Adding strictly correlated electrons to 8 sites of a square lattice

A finite lattice model has any number of electrons, at most one per site. The sites are A (0,0), B (1,1), C (6,0), D (7,0), E (5,1), F (6,1), G (7,1), H (6,2):

  A           C D
    B       E F G
              H

The Coulomb pair energy 60/r is rounded to w = 60, 42, 30, 27, 15, 12, 12, 10, 10, 9, 9, 8 at squared distances r² = 1, 2, 4, 5, 16, 25, 26, 36, 37, 40, 49, 50. For 0 ≤ x ≤ 0.7 the mean occupations are ρ = A x, B x, C 0.5, D 0.3, E 0.7, F 0.6, G 0.2 + x, H 0.3 + x. A plan is a mixture of configurations (lists of occupied sites) with these means, and V(x) is the least mean repulsion of any plan.

The pair energies are
   B  C  D  E  F  G  H
A 42 10  9 12 10  8  9
B    12 10 15 12 10 12
C       60 42 60 42 30
D          27 42 60 27
E             60 30 42
F                60 60
G                   42

Lower bounds. For a potential u on the sites, let c be the least of repulsion minus summed u over the 256 configurations. Averaging over a plan gives V(x) ≥ c + Σ u_i ρ_i(x), a line of slope u_A + u_B + u_G + u_H. Each u below is optimal at the stated x, and a configuration that attains c is in brackets.
1. At x = 0, u = (18, 22, 87, 69, 87, 120, 87, 87) has c = 78 − 225 = −147 (AFG) and Σuρ = 240.6 + 214x, so V ≥ 93.6 + 214x.
2. At x = 0.7, u = (81, 91, 154, 148, 159, 220, 184, 165) has c = 358 − 834 = −476 (ABCEGH) and Σuρ = 451 + 521x, so V ≥ −25 + 521x.
3. Lines 1 and 2 cross at x ≈ 0.39, where u = (39, 46, 124, 101, 126, 160, 122, 123) has c = 267 − 534 = −267 (ACEGH) and Σuρ = 337.8 + 330x, so V ≥ 70.8 + 330x.
4. Lines 1 and 3 cross at x ≈ 0.20, where u = (30, 37, 104, 81, 105, 140, 102, 102) has c = 144 − 341 = −197 (ACEG) and Σuρ = 284.8 + 271x, so V ≥ 87.8 + 271x.
5. Lines 2 and 3 cross at x ≈ 0.50, where u = (69, 78, 144, 139, 144, 208, 172, 153) has c = 265 − 680 = −415 (ABFGH) and Σuρ = 419.6 + 472x, so V ≥ 4.6 + 472x.
6. Lines 1 and 4 cross at x ≈ 0.10, where u = (29, 33, 101, 78, 101, 137, 99, 99) has c = 179 − 366 = −187 (ACFH) and Σuρ = 276.3 + 260x, so V ≥ 89.3 + 260x.
7. Lines 3 and 4 cross at x ≈ 0.29, where u = (30, 37, 116, 93, 117, 152, 114, 114) has c = 144 − 377 = −233 (ACEG) and Σuρ = 316 + 295x, so V ≥ 83 + 295x.
8. Lines 3 and 5 cross at x ≈ 0.47, where u = (40, 47, 151, 128, 142, 206, 152, 142) has c = 267 − 627 = −360 (ACEGH) and Σuρ = 409.9 + 381x, so V ≥ 49.9 + 381x.
9. Lines 2 and 5 cross at x ≈ 0.60, where u = (79, 89, 154, 148, 157, 220, 184, 165) has c = 419 − 891 = −472 (ABCFGH) and Σuρ = 449.6 + 517x, so V ≥ −22.4 + 517x.
10. Lines 1 and 6 cross at x ≈ 0.09, where u = (18, 22, 90, 69, 90, 126, 90, 90) has c = 78 − 234 = −156 (AFG) and Σuρ = 249.3 + 220x, so V ≥ 93.3 + 220x.
11. Lines 4 and 6 cross at x ≈ 0.14, where u = (29, 36, 104, 81, 104, 140, 102, 102) has c = 179 − 375 = −196 (ACFH) and Σuρ = 284.1 + 269x, so V ≥ 88.1 + 269x.
12. Lines 3 and 7 cross at x ≈ 0.35, where u = (31, 38, 116, 93, 118, 152, 114, 115) has c = 144 − 379 = −235 (ACEG) and Σuρ = 317 + 298x, so V ≥ 82 + 298x.
13. Lines 3 and 8 cross at x ≈ 0.41, where u = (39, 46, 150, 127, 141, 201, 148, 138) has c = 267 − 616 = −349 (ACEGH) and Σuρ = 403.4 + 371x, so V ≥ 54.4 + 371x.
14. Lines 5 and 8 cross at x ≈ 0.50, where u = (40, 49, 153, 130, 144, 208, 154, 144) has c = 267 − 635 = −368 (ACEGH) and Σuρ = 415.1 + 387x, so V ≥ 47.1 + 387x.

Upper bounds. At both ends, and wherever the highest line changes, a plan attains it:
x = 0: 0.3 CF + 0.2 DEF + 0.1 CEG + 0.1 CEH + 0.1 DEH + 0.1 EF + 0.1 EGH costs 0.3·60 + 0.2·129 + 0.1·114 + 0.1·114 + 0.1·96 + 0.1·60 + 0.1·114 = 93.6.
Lines 1 and 10, x = 0.3/6 = 0.05: 0.3 DEF + 0.25 CEH + 0.2 CF + 0.1 EGH + 0.05 AFG + 0.05 BFG + 0.05 CEG costs 0.3·129 + 0.25·114 + 0.2·60 + 0.1·114 + 0.05·78 + 0.05·82 + 0.05·114 = 104.3.
Lines 10 and 6, x = 4/40 = 0.1: 0.3 CEH + 0.3 DEF + 0.1 AFG + 0.1 BFG + 0.1 CEG + 0.1 CFH costs 0.3·114 + 0.3·129 + 0.1·78 + 0.1·82 + 0.1·114 + 0.1·150 = 115.3.
Lines 6 and 11, x = 1.2/9 = 2/15: 0.3 DEF + 4/15 CEH + 2/15 BFG + 1/15 ACFH + 1/15 ACGH + 1/15 CEG + 1/15 EFG + 1/30 CFH costs 0.3·129 + (4/15)·114 + (2/15)·82 + (1/15)·179 + (1/15)·141 + (1/15)·114 + (1/15)·150 + (1/30)·150 = 3719/30.
Lines 11 and 4, x = 0.3/2 = 0.15: 0.3 DEF + 0.25 CEH + 0.1 ACFH + 0.1 BFG + 0.1 EFG + 0.05 ACGH + 0.05 BCGH + 0.05 CEG costs 0.3·129 + 0.25·114 + 0.1·179 + 0.1·82 + 0.1·150 + 0.05·141 + 0.05·148 + 0.05·114 = 128.45.
Lines 4 and 7, x = 4.8/24 = 0.2: 0.3 DEF + 0.2 CEH + 0.1 ACFH + 0.1 ACGH + 0.1 BCGH + 0.1 BEFG + 0.1 EFG costs 0.3·129 + 0.2·114 + 0.1·179 + 0.1·141 + 0.1·148 + 0.1·187 + 0.1·150 = 142.
Lines 7 and 12, x = 1/3: 4/15 CEGH + 1/6 AEFG + 1/6 BDEF + 2/15 BDFH + 0.1 ACFH + 1/15 ACGH + 1/15 CEH + 1/30 BEFG costs (4/15)·228 + (1/6)·180 + (1/6)·166 + (2/15)·163 + 0.1·179 + (1/15)·141 + (1/15)·114 + (1/30)·187 = 544/3.
Lines 12 and 3, x = 11.2/32 = 0.35: 0.3 CEGH + 0.2 BDEF + 0.15 ACFH + 0.1 AEFG + 0.1 BDFH + 0.05 ACGH + 0.05 AEGH + 0.05 BEFG costs 0.3·228 + 0.2·166 + 0.15·179 + 0.1·180 + 0.1·163 + 0.05·141 + 0.05·143 + 0.05·187 = 186.3.
Lines 3 and 13, x = 16.4/41 = 0.4: 0.2 ACEGH + 0.2 BDFH + 0.2 CEGH + 0.1 ACFH + 0.1 AEFG + 0.1 BDEF + 0.1 BEFG costs 0.2·267 + 0.2·163 + 0.2·228 + 0.1·179 + 0.1·180 + 0.1·166 + 0.1·187 = 202.8.
Lines 13 and 8, x = 4.5/10 = 0.45: 0.4 ACEGH + 0.2 BDFH + 0.2 BEFG + 0.1 DEFH + 0.05 ACFH + 0.05 BCFG costs 0.4·267 + 0.2·163 + 0.2·187 + 0.1·258 + 0.05·179 + 0.05·196 = 221.35.
Lines 8 and 14, x = 2.8/6 = 7/15: 0.4 ACEGH + 0.2 BDFH + 0.2 BEFG + 1/15 DEFH + 1/30 ACFGH + 1/30 ADEFH + 1/30 BCFG + 1/30 BCFH costs 0.4·267 + 0.2·163 + 0.2·187 + (1/15)·258 + (1/30)·331 + (1/30)·298 + (1/30)·196 + (1/30)·186 = 227.7.
Lines 14 and 5, x = 42.5/85 = 0.5: 0.4 ACEGH + 0.2 BDFH + 0.2 BEFG + 0.1 ADEFH + 0.1 BCFGH costs 0.4·267 + 0.2·163 + 0.2·187 + 0.1·298 + 0.1·340 = 240.6.
Lines 5 and 9, x = 27/45 = 0.6: 0.4 ACEGH + 0.2 ABFGH + 0.2 BDEFH + 0.1 BCFGH + 0.1 BDEFG costs 0.4·267 + 0.2·265 + 0.2·307 + 0.1·340 + 0.1·326 = 287.8.
Lines 9 and 2, x = 2.6/4 = 0.65: 0.25 ACEGH + 0.15 BCEGH + 0.15 BDEFH + 0.1 ABCFGH + 0.1 ABDFGH + 0.1 ABFGH + 0.1 AEFGH + 0.05 BDEFG costs 0.25·267 + 0.15·277 + 0.15·307 + 0.1·419 + 0.1·413 + 0.1·265 + 0.1·333 + 0.05·326 = 313.65.
x = 0.7: 0.2 ABDFGH + 0.2 AEFGH + 0.2 BCEGH + 0.1 ABCEGH + 0.1 ABCFGH + 0.1 ACEGH + 0.1 BDEFH costs 0.2·413 + 0.2·333 + 0.2·277 + 0.1·358 + 0.1·419 + 0.1·267 + 0.1·307 = 339.7.
Mixing neighbouring plans attains it in between, so V is exact throughout. Its greatest sag below its end-to-end chord is 31.43, and relative to that the largest gap was 70% with 2 lines, 17% with 3, 16% with 4, 9.2% with 5 to 7, 1.3% with 8 to 12 and 0.59% with 13.

At a kink two potentials are optimal, so their difference stops a combination of counts n from fluctuating:
x | slope | in every optimal plan
0.05 | 214 → 220 | 2n(F) + n(CEGH) = 3
0.1 | 220 → 260 | 11n(ABCEF) + 9n(DGH) = 31
2/15 | 260 → 269 | n(BCDEFGH) = 3
0.15 | 269 → 271 | n(ABE) = 1
0.2 | 271 → 295 | n(CDEFGH) = 3
1/3 | 295 → 298 | n(ABEH) = 2
0.35 | 298 → 330 | n(ABCDEFGH) = 4
0.4 | 330 → 371 | 41n(F) + 26n(CDG) + 15n(EH) = 82, and also n(EFH) = 2
0.45 | 371 → 381 | 5n(F) + 4n(GH) + n(ABCDE) = 11, and also n(FGH) = 2
7/15 | 381 → 387 | n(BCDEFGH) = 4
0.5 | 387 → 472 | 29n(AB) + 18n(G) + 9n(DH) − 9n(C) = 47, and also n(AB) = 1
0.6 | 472 → 517 | 13n(E) + 12n(FGH) + 11n(B) + 10n(AC) + 9n(D) = 57, and also n(DGH) = 2
0.65 | 517 → 521 | n(ABE) = 2
For any bias b between 387 and 472, V(x) − bx is least at x = 0.5. Of the slope's overall rise of 307, the kinks where the total number is sharp carry 40 at x = 0.1 (three electrons), 32 at x = 0.35 (four electrons) and 45 at x = 0.6 (five electrons).